Quenched free energy of a disordered interface between two walls

An interface has heights 0 to 3, and at each step stays level, with weight x, or moves by one. It then gains the weight u at height 0 or v at height 3. Steps are independently of type A with v = 6 or B with v = 2, equally likely, and x = 2 and u = 1 throughout. Bound γ = lim ⟨ln Z⟩/N = −βf per step.

Bounds are rounded outwards (lower ones down, upper ones up), as are the least and greatest ratios below. Gaps come from the printed numbers.

The state is the height. From the old state (row) to the new (column), the transfer matrices are A = [2 1 0 0; 1 2 1 0; 0 1 2 6; 0 0 1 12] and B = [2 1 0 0; 1 2 1 0; 0 1 2 2; 0 0 1 4].

By Jensen, averaging Z itself bounds γ from above: (1/2)A + (1/2)B = [2 1 0 0; 1 2 1 0; 0 1 2 4; 0 0 1 8] has the characteristic polynomial λ⁴ − 14λ³ + 54λ² − 68λ + 20 and top eigenvalue 8.6188, so γ ≤ 2.1540. Multiplying each type's matrix by some c > 0 only adds ⟨ln c⟩ to γ, but can improve this annealed bound (Morita). Annealing shifts the types' frequencies to 0.728 and 0.272, and c = (2, 5) counters that. It gives [14 7 0 0; 7 14 7 0; 0 7 14 22; 0 0 7 44]/2, with eigenvalue 24.3215, and subtracting (1/2) ln 2 + (1/2) ln 5 leaves γ ≤ 2.0401. Such weights on runs of 2, 3 and 4 steps give 2.0397441, 2.0397402 and 2.0397395. From below, ln Z is convex in the entries' logarithms, so each entry may be replaced by its geometric mean: [2 1 0 0; 1 2 1 0; 0 1 2 3.4641; 0 0 1 6.9282] has eigenvalue 7.5714, and γ ≥ 2.0243.

End the product of matrices with the column e = (1, 1, 4, 3), which doesn't change γ. A step M after the k steps W multiplies Z by a weighted mean of the ratios of WMe's components to We's, whatever came earlier. So the mean logarithms of the least and greatest ratio bound γ.
k = 0: Ae = (3, 7, 27, 40): 3 to 40/3; Be = (3, 7, 15, 16): 3 to 7. So ln 3 ≤ γ ≤ (1/2) ln(40/3) + (1/2) ln 7, or 1.098 ≤ γ ≤ 2.269.
k = 1: AAe = (13, 44, 301, 507): 13/3 to 507/40; ABe = (13, 32, 133, 207): 13/3 to 207/40; BAe = (13, 44, 141, 187): 13/3 to 187/16; BBe = (13, 32, 69, 79): 13/3 to 79/16. So ln(13/3) ≤ γ ≤ (1/4) ln(507/40) + (1/4) ln(207/40) + (1/4) ln(187/16) + (1/4) ln(79/16), or 1.466 ≤ γ ≤ 2.060.
k = 2: AAAe = (70, 402, 3688, 6385): 70/13 to 12.594; AABe = (58, 210, 1540, 2617): 58/13 to 5.162; ABAe = (70, 242, 1448, 2385): 70/13 to 265/23; ABBe = (58, 146, 644, 1017): 58/13 to 113/23; BAAe = (70, 402, 1660, 2329): 70/13 to 137/11; BABe = (58, 210, 712, 961): 58/13 to 961/187; BBAe = (70, 242, 700, 889): 70/13 to 889/79; BBBe = (58, 146, 328, 385): 58/13 to 385/79. The unrounded ratios give 1.589 ≤ γ ≤ 2.047.
k = 3: AAAAe = (542, 4562, 46088, 80308): 271/35 to 12.578; AAABe = (326, 2018, 18992, 32944): 163/35 to 5.160; AABAe = (382, 2002, 17448, 30068): 191/29 to 11.490; AABBe = (262, 994, 7536, 12848): 131/29 to 4.910; ABAAe = (542, 2534, 17696, 29608): 271/35 to 12.415; ABABe = (326, 1190, 7400, 12244): 163/35 to 5.134; ABBAe = (382, 1254, 6976, 11368): 191/29 to 11.178; ABBBe = (262, 678, 3112, 4948): 131/29 to 4.866; BAAAe = (542, 4562, 20548, 29228): 271/35 to 12.550; BAABe = (326, 2018, 8524, 12008): 163/35 to 5.156; BABAe = (382, 2002, 7908, 10988): 191/29 to 11.434; BABBe = (262, 994, 3468, 4712): 131/29 to 152/31; BBAAe = (542, 2534, 8380, 10976): 271/35 to 12.347; BBABe = (326, 1190, 3556, 4556): 163/35 to 5.125; BBBAe = (382, 1254, 3420, 4256): 191/29 to 608/55; BBBBe = (262, 678, 1572, 1868): 131/29 to 4.852. The unrounded ratios give 1.744 ≤ γ ≤ 2.043.

Gaps are relative to the plain annealed bound's excess over the last row's midpoint, 0.114.
k | sequences | γ ≥ | γ ≤ | gap | time
3 | 16 | 1.744 | 2.043 | 262% | <0.01 s
4 | 32 | 1.875 | 2.042 | 146% | <0.01 s
5 | 64 | 1.955 | 2.041 | 75% | <0.01 s
6 | 128 | 1.998 | 2.041 | 38% | <0.01 s
7 | 256 | 2.020 | 2.040 | 18% | <0.01 s
8 | 512 | 2.0304 | 2.0398 | 8.2% | <0.01 s
10 | 2,048 | 2.0377 | 2.0398 | 1.8% | 0.01 s
12 | 8,192 | 2.03929 | 2.03975 | 0.40% | 0.05 s
14 | 32,768 | 2.039642 | 2.039740 | 0.086% | 0.2 s
16 | 131,072 | 2.039718 | 2.039740 | 0.019% | 0.8 s
18 | 524,288 | 2.0397347 | 2.0397393 | 0.0040% | 3 s

The periodic chain AB = [5 4 1 0; 4 6 4 2; 1 4 11 28; 0 1 14 50] grows at 2.0341 per step, below γ. Long pure stretches, with eigenvalues 12.5727 and 4.8260, give 2.0528, above γ.